Temple and Lehmann bounds for an attractive power law in the p wave

In the continuum in three dimensions, H = −∇² + V(r) (ħ = 1, mass ½), with V(r) = −1/r^(2/3). Bound the lowest level E with ℓ = 1, using N-term polynomials in r times r² e^(−0.3r) or in r² times r² e^(−0.0175r²) as reduced radial functions. Errors are relative to the binding energy.

Bounds are rounded outwards (lower ones down, upper ones up), and Temple's parameter ρ is rounded down. Errors and the gap come from the printed numbers.

Temple's bound, E ≥ ⟨H⟩ − σ²/(ρ − ⟨H⟩) with σ² = ⟨H²⟩ − ⟨H⟩², follows from (H − E)(H − ρ) ≥ 0. It needs a ρ above ⟨H⟩ and no higher than the rest of this sector's spectrum. Interval arithmetic shows V ≥ −0.06413 − 1.52/r. That Coulomb potential, a constant plus −b/r with b = 1.52, adds −b²/(2n + 4)² to that constant for n nodes. It therefore has its second level at −0.06413 − (1.52/6)² ≈ −0.12831, so take ρ = −0.129. For reference, node counting gives −0.185017906 < E < −0.185017905. The tables give the N-term Ritz upper bound, that state's variance and Temple bound, and Lehmann's lower bound. Brackets give errors from the middle of the node count's interval.

For u = r² e^(−0.3r), Hu/u = 1.2/r − 1/r^(2/3) − 0.09. ⟨1/r⟩ = 3/20 = 0.15 and ⟨1/r^(2/3)⟩ ≈ 0.27448926, so ⟨H⟩ ≈ −0.18448926. The square is 1.44/r² − 2.4/r^(5/3) + 1/r^(4/3) − 0.216/r + 0.18/r^(2/3) + 0.0081, so ⟨H²⟩ ≈ 0.04320000 − 0.11857936 + 0.08460054 − 0.03240000 + 0.04940807 + 0.00810000 ≈ 0.03432925 and σ² ≈ 0.0002930. Temple subtracts 0.0002930/0.05549 ≈ 0.005280.
With u normalized and ru added, the matrices of 1, H and H² are S ≈ [[1, 8.33333], [8.33333, 83.3333]], H ≈ [[−0.184489, −1.53242], [−1.53242, −14.1215]] and G ≈ [[0.0343292, 0.279504], [0.279504, 2.50721]]. From the unrounded entries, Ritz's equation is λ² + 0.2847790λ + 0.01850059 ≈ 0. Lehmann's bound, the best Temple bound in the span, is the root below ρ of det(G − ρH − λ(H − ρS)), here λ² + 0.05921440λ − 0.02365415 ≈ 0.
N | Ritz | its σ² | its Temple bound | Lehmann
1 | −0.18448 (0.29%) | 0.000293 | −0.1898 (2.6%) | −0.1898 (2.6%)
2 | −0.18451 (0.27%) | 0.000337 | −0.1906 (3.0%) | −0.1863 (0.69%)
3 | −0.184925 (0.050%) | 0.0000817 | −0.1864 (0.75%) | −0.18553 (0.28%)
4 | −0.1850080 (0.0054%) | 0.0000157 | −0.18529 (0.15%) | −0.18514 (0.066%)
6 | −0.18501744 (0.00025%) | 2.41×10⁻⁶ | −0.185061 (0.023%) | −0.185040 (0.012%)
8 | −0.18501779 (0.000062%) | 9.79×10⁻⁷ | −0.185036 (0.0098%) | −0.1850266 (0.0047%)
At N = 8 (0.1 s), the Ritz state's innermost 1% of probability carries 96% of σ², and its outermost 1% carries under 1%. The node count's ρ = −0.118 would take Lehmann's bound to −0.1850243 (0.0035%).

For u = r² e^(−0.0175r²), Hu/u = −1/r^(2/3) + 0.175 − 0.001225r². ⟨1/r^(2/3)⟩ ≈ 0.2663278 and ⟨r²⟩ = 500/7 ≈ 71.42857, so ⟨H⟩ ≈ −0.1788278. The square is 1/r^(4/3) − 0.35/r^(2/3) + 0.030625 + 0.00245r^(4/3) − 0.00042875r² + 0.000001500625r⁴, so ⟨H²⟩ ≈ 0.07571349 − 0.09321474 + 0.03062500 + 0.04039305 − 0.03062500 + 0.01071875 ≈ 0.0336106 and σ² ≈ 0.0016312. Temple subtracts 0.0016312/0.049828 ≈ 0.03274.
Adding r²u gives S ≈ [[1, 71.4286], [71.4286, 7142.86]], H ≈ [[−0.178828, −12.737], [−12.737, −1080.96]] and G ≈ [[0.0336106, 2.35835], [2.35835, 187.67]]. From the unrounded entries, Ritz's equation is λ² + 0.263982λ + 0.0152273 ≈ 0. Lehmann's is λ² + 0.214041λ + 0.000725855 ≈ 0.
N | Ritz | its σ² | its Temple bound | Lehmann
1 | −0.1788 (3.4%) | 0.00163 | −0.212 (15%) | −0.212 (15%)
2 | −0.1788 (3.4%) | 0.00164 | −0.212 (15%) | −0.211 (14%)
3 | −0.1833 (0.93%) | 0.000962 | −0.202 (9.2%) | −0.197 (6.5%)
4 | −0.1835 (0.82%) | 0.000916 | −0.201 (8.6%) | −0.197 (6.5%)
6 | −0.18440 (0.33%) | 0.000606 | −0.196 (5.9%) | −0.1924 (4.0%)
8 | −0.18470 (0.17%) | 0.000434 | −0.1925 (4.0%) | −0.1905 (3.0%)
At N = 8 (0.1 s), the Ritz state's innermost 1% of probability carries 67% of σ², and its outermost 1% carries 2%.

With ρ = −0.129, the tables give at best −0.1850266 ≤ E ≤ −0.18501779, a gap of 0.0048%.